Spectral gap of a quantum graph with twelve vertices and 17 wires

The wires are CD, DG, FH, FJ, HJ, IL of length 1; AB, AK, CF, CG, EG, EI, GJ, HI of length 2; AD, BC, BE of length 4. The Hamiltonian is −d²/dx², with ψ continuous and outgoing slopes that add up to zero at each vertex, so λ₁ = 0. Bound the gap λ₂. Does an extra wire raise it or lower it?

Bounds are rounded outwards (lower ones down, upper ones up). Percentages and ratios come from the printed bounds.

Cutting AK or IL disconnects the graph, so rearrangement compares it only with an interval of the same length 34 (Nicaise): λ₂ ≥ π²/1156 ≥ 0.00853.

From above, take ψ linear on each wire, with A = 10, B = 6, C = −1, D = 0, E = −3, F = −5, G = −2, H = −6, I = −6, J = −5, K = 12, L = −7.

wire | ℓ | ∫ψ′² | ∫ψ | ∫ψ²
AB | 2 | 8 | 16 | 392/3
AD | 4 | 25 | 20 | 400/3
AK | 2 | 2 | 22 | 728/3
BC | 4 | 49/4 | 10 | 124/3
BE | 4 | 81/4 | 6 | 36
CD | 1 | 1 | −1/2 | 1/3
CF | 2 | 8 | −6 | 62/3
CG | 2 | 1/2 | −3 | 14/3
DG | 1 | 4 | −1 | 4/3
EG | 2 | 1/2 | −5 | 38/3
EI | 2 | 9/2 | −9 | 42
FH | 1 | 1 | −11/2 | 91/3
FJ | 1 | 0 | −5 | 25
GJ | 2 | 9/2 | −7 | 26
HI | 2 | 0 | −12 | 72
HJ | 1 | 1 | −11/2 | 91/3
IL | 1 | 1 | −13/2 | 127/3
all | 34 | 187/2 | 8 | 2675/3

With its mean removed, λ₂ ≤ (187/2)/(2675/3 − 8²/34) = 9537/90758 ≤ 0.1051.

On all such functions, ∫ψ′² − 0.102∫ψ² has the diagonal (0.978, 0.66, 1.944, 2.046, 0.978, 2.364, 2.262, 2.364, 1.83, 2.364, 0.432, 0.966) and the off-diagonals −1.017 for ℓ = 1, −0.534 for ℓ = 2 and −0.318 for ℓ = 4. Of its pivots 0.978, 0.368, 1.67, 1.05, 0.547, 1.98, −2.47, 1.97, 1.76, 1.46, 0.121, 0.037, one is negative, so these functions' gap exceeds 0.102. The rest of a general ψ vanishes at the vertices, adds its energy without a cross term, and costs at least π²/16. By Cauchy–Schwarz, 1/λ₂ ≤ 1/0.102 + 16/π², so λ₂ ≥ 0.08752. Dividing the wires into equal elements, the same two arguments give:

length | nodes | lower | upper | width/upper | time
1 | 29 | 0.0993 | 0.1004 | 1.1% | 2 ms
1/2 | 63 | 0.09945 | 0.09971 | 0.26% | 5 ms
1/4 | 131 | 0.099488 | 0.099552 | 0.064% | 10 ms
1/8 | 267 | 0.099497 | 0.099513 | 0.016% | 50 ms

On a wire of length ℓ, a solution of energy k² is fixed by its end values, which allows an exact count. The number of levels below k² is Σ⌊kℓ/π⌋ plus the number of negative Gaussian pivots of the vertex matrix with diagonal Σ cot kℓ and off-diagonals −1/sin kℓ.

Here every kℓ is below π, so only the pivots count.

k | pivots, A to L | count
0.31543 | 3.06, 1.07, 5.09, 2.94, 1.20, 5.68, −19.7, 6.19, 5.37, 3.94, 0.373, 0.00026 | 1
0.31544 | 3.06, 1.07, 5.09, 2.94, 1.20, 5.68, −19.7, 6.19, 5.37, 3.94, 0.373, −0.00015 | 2

The count alone gives 0.0994960 ≤ λ₂ ≤ 0.0995024, and its lower bound is 12 times the first one. The elements' best lower bound is sharper, so in all 0.099497 ≤ λ₂ ≤ 0.0995024.

An extra wire adds both a connection and some length. The same count is repeated for four of the 66 pairs of vertices, starting where the trial ψ differs most.

added | ℓ | trial ψ at its vertices | new λ₂ ≥ | new λ₂ ≤ | change of midpoint
KL | 1 | 12, −7 | 0.15990 | 0.15991 | +61%
KL | 3 | 12, −7 | 0.13762 | 0.13763 | +38%
KL | 8 | 12, −7 | 0.073425 | 0.073427 | −26%
DK | 1 | 0, 12 | 0.12952 | 0.12953 | +30%
DK | 3 | 0, 12 | 0.11387 | 0.11388 | +14%
DK | 8 | 0, 12 | 0.073414 | 0.073415 | −26%
GL | 1 | −2, −7 | 0.10174 | 0.10175 | +2.3%
GL | 3 | −2, −7 | 0.096413 | 0.096414 | −3.1%
GL | 8 | −2, −7 | 0.076205 | 0.076206 | −23%
JL | 1 | −5, −7 | 0.096290 | 0.096291 | −3.2%
JL | 3 | −5, −7 | 0.088695 | 0.088696 | −11%
JL | 8 | −5, −7 | 0.065879 | 0.065880 | −34%

Among these, the largest rise is 61%, for KL of length 1, and the largest fall is 34%, for JL of length 8.